Ground-state bootstrap of two coupled Kerr oscillators with two-photon driving

Bosonic modes a and b have, with no cut-off on the number of quanta,
  H = a†²a² − 2a†a − 0.5(a†² + a²) + b†²b² − b†b − 2(b†² + b²) + 0.25(a†²b + b†a²).
Bound its lowest eigenvalue E₀ on both sides.

Bounds, including derived ones, are rounded outwards (lower ones down, upper ones up). Widths and growth factors come from the printed numbers, and keep two significant digits.

Means are taken in a ground state, averaged over a → −a and complex conjugation, so they are real. The equations of motion are
  [a, H] = 2a†a² + 0.5a†b − a† − 2a
  [b, H] = 2b†b² + 0.25a² − 4b† − b
Stationarity, ⟨[O, H]⟩ = 0, gives
  O = b: 2⟨b†b²⟩ + 0.25⟨a²⟩ − 5⟨b⟩ = 0
  O = a²: 4⟨a†a³⟩ + ⟨a†ab⟩ − 2⟨a²⟩ − 2⟨a†a⟩ + 0.5⟨b⟩ − 1 = 0
  O = b²: 4⟨b†b³⟩ + 0.5⟨a²b⟩ − 8⟨b†b⟩ − 4 = 0
  O = b†a²: 4⟨a†b†a³⟩ − 2⟨b†²a²b⟩ − 0.25⟨a†²a²⟩ + ⟨a†b†ab⟩ + 4⟨a²b⟩ − ⟨b†a²⟩ − 2⟨a†ab⟩ + 0.5⟨b†b⟩ − ⟨b⟩ = 0
No operator lowers the ground energy, so ⟨O†[H, O]⟩ ≥ 0:
  O = a: −2⟨a†²a²⟩ − 0.5⟨b†a²⟩ + ⟨a²⟩ + 2⟨a†a⟩ ≥ 0
  O = a†: 2⟨a†²a²⟩ + 0.5⟨b†a²⟩ − ⟨a²⟩ + 2⟨a†a⟩ − 2 ≥ 0
  O = b: −2⟨b†²b²⟩ − 0.25⟨b†a²⟩ + 4⟨b²⟩ + ⟨b†b⟩ ≥ 0
  O = b†: 2⟨b†²b²⟩ + 0.25⟨b†a²⟩ − 4⟨b²⟩ + 3⟨b†b⟩ − 1 ≥ 0
  O = a†a: −⟨b†a²⟩ + 2⟨a²⟩ ≥ 0
  O = a†b: 2⟨a†²b†a²b⟩ − 2⟨a†b†²ab²⟩ − 0.25⟨a†b†a³⟩ + 0.5⟨b†²a²b⟩ − ⟨b†a²b⟩ + 4⟨a†ab²⟩ + 3⟨a†b†ab⟩ − 2⟨b†²b²⟩ − 0.25⟨b†a²⟩ + 4⟨b²⟩ − ⟨b†b⟩ ≥ 0

For a short certificate, H equals −11.3 + v†Gv, where the positive pivots of G's Gaussian elimination show that it is a sum of squares:
  v = (b², a², b†b, a†a, b, b†, 1), G = [0.698, 0, 0, 0, 0.033, 0, −1.79; 0, 0.476, 0, 0, 0.25, 0, −0.5; 0, 0, 0.302, 0, −0.267, 0.234, −0.936; 0, 0, 0, 0.524, 0, 0, −1.262; 0.033, 0.25, −0.267, 0, 0.382, −0.21, 0.489; 0, 0, 0.234, 0, −0.21, 0.188, −0.723; −1.79, −0.5, −0.936, −1.262, 0.489, −0.723, 11.112], pivots ≈ 0.70, 0.48, 0.30, 0.52, 0.013, 0.0059, 0.047
So E₀ ≥ −11.3.

By themselves, squares O†O with O above degree 2 add nothing, since their leading terms can't cancel. They count in the rows that impose both ⟨O†O⟩ ≥ 0 and ⟨O†[H, O]⟩ ≥ 0. The table has the least and greatest ⟨H⟩ that the constraints allow, for all O up to a degree, from exactly checked semidefinite duals. The width between them is relative to 0.315, the best upper bound's gain over the best coherent state, whose energy is about −9.864.

constraints | free moments | lower | upper | width | seconds
squares only | 21 | −10.484 | none | — | 0.03
both, degree 2 | 31 | −10.484 | −3.638 | 22 | 0.1
both, degree 3 | 69 | −10.343 | −7.847 | 7.9 | 0.7
both, degree 4 | 127 | −10.1785734 | −8.311 | 5.9 | 6
both, degree 5 | 209 | −10.178572114 | −10.165 | 0.043 | 52

A trial state with 30 oscillator states a mode gives E₀ ≤ −10.178572113. With constraints left out at degree 4, each bound's distance from the opposite end of the best interval, [−10.178572114, −10.178572113], grows by the factor in brackets:

restriction | lower | upper
O above degree 2 only annihilates | −10.362 (×1.4×10⁵) | −6.849 (×1.8)
O above degree 2 has at most one creation operator | −10.1799 (×1000) | −7.688 (×1.3)
no O above degree 2 mixes modes | −10.1864 (×6100) | −7.942 (×1.2)
⟨O†[H, O]⟩ ≥ 0 only to degree 3, stationarity kept | −10.1785770 (×3.8) | −8.279 (×1.0)
⟨O†O⟩ only to degree 3 | −10.291 (×87000) | −8.298 (×1.0)

With ⟨H⟩ at most the trial state's energy, the constraints bound other means, beside uncertified values.

mean of | certified at degree 4 | an optimum with squares only
a†a | [2.20757, 2.20774] | 2.15
b†b | [2.71125, 2.71128] | 2.75
a†²a² | [3.76066, 3.76101] | 3.26
a†² + a² | [3.57012, 3.57017] | 3.36
a†b†ab | [5.93784, 5.93830] | 5.86

The best coherent state, rounded to a = −1.4 and b = −1.6, gives E₀ ≤ −9.852. The ratio ⟨a†²a²⟩/⟨a†a⟩² is in [0.7715, 0.7718], so the number distribution is narrower than Poisson's. The covariance of a†a and b†b is negative, in [−0.04797, −0.04697].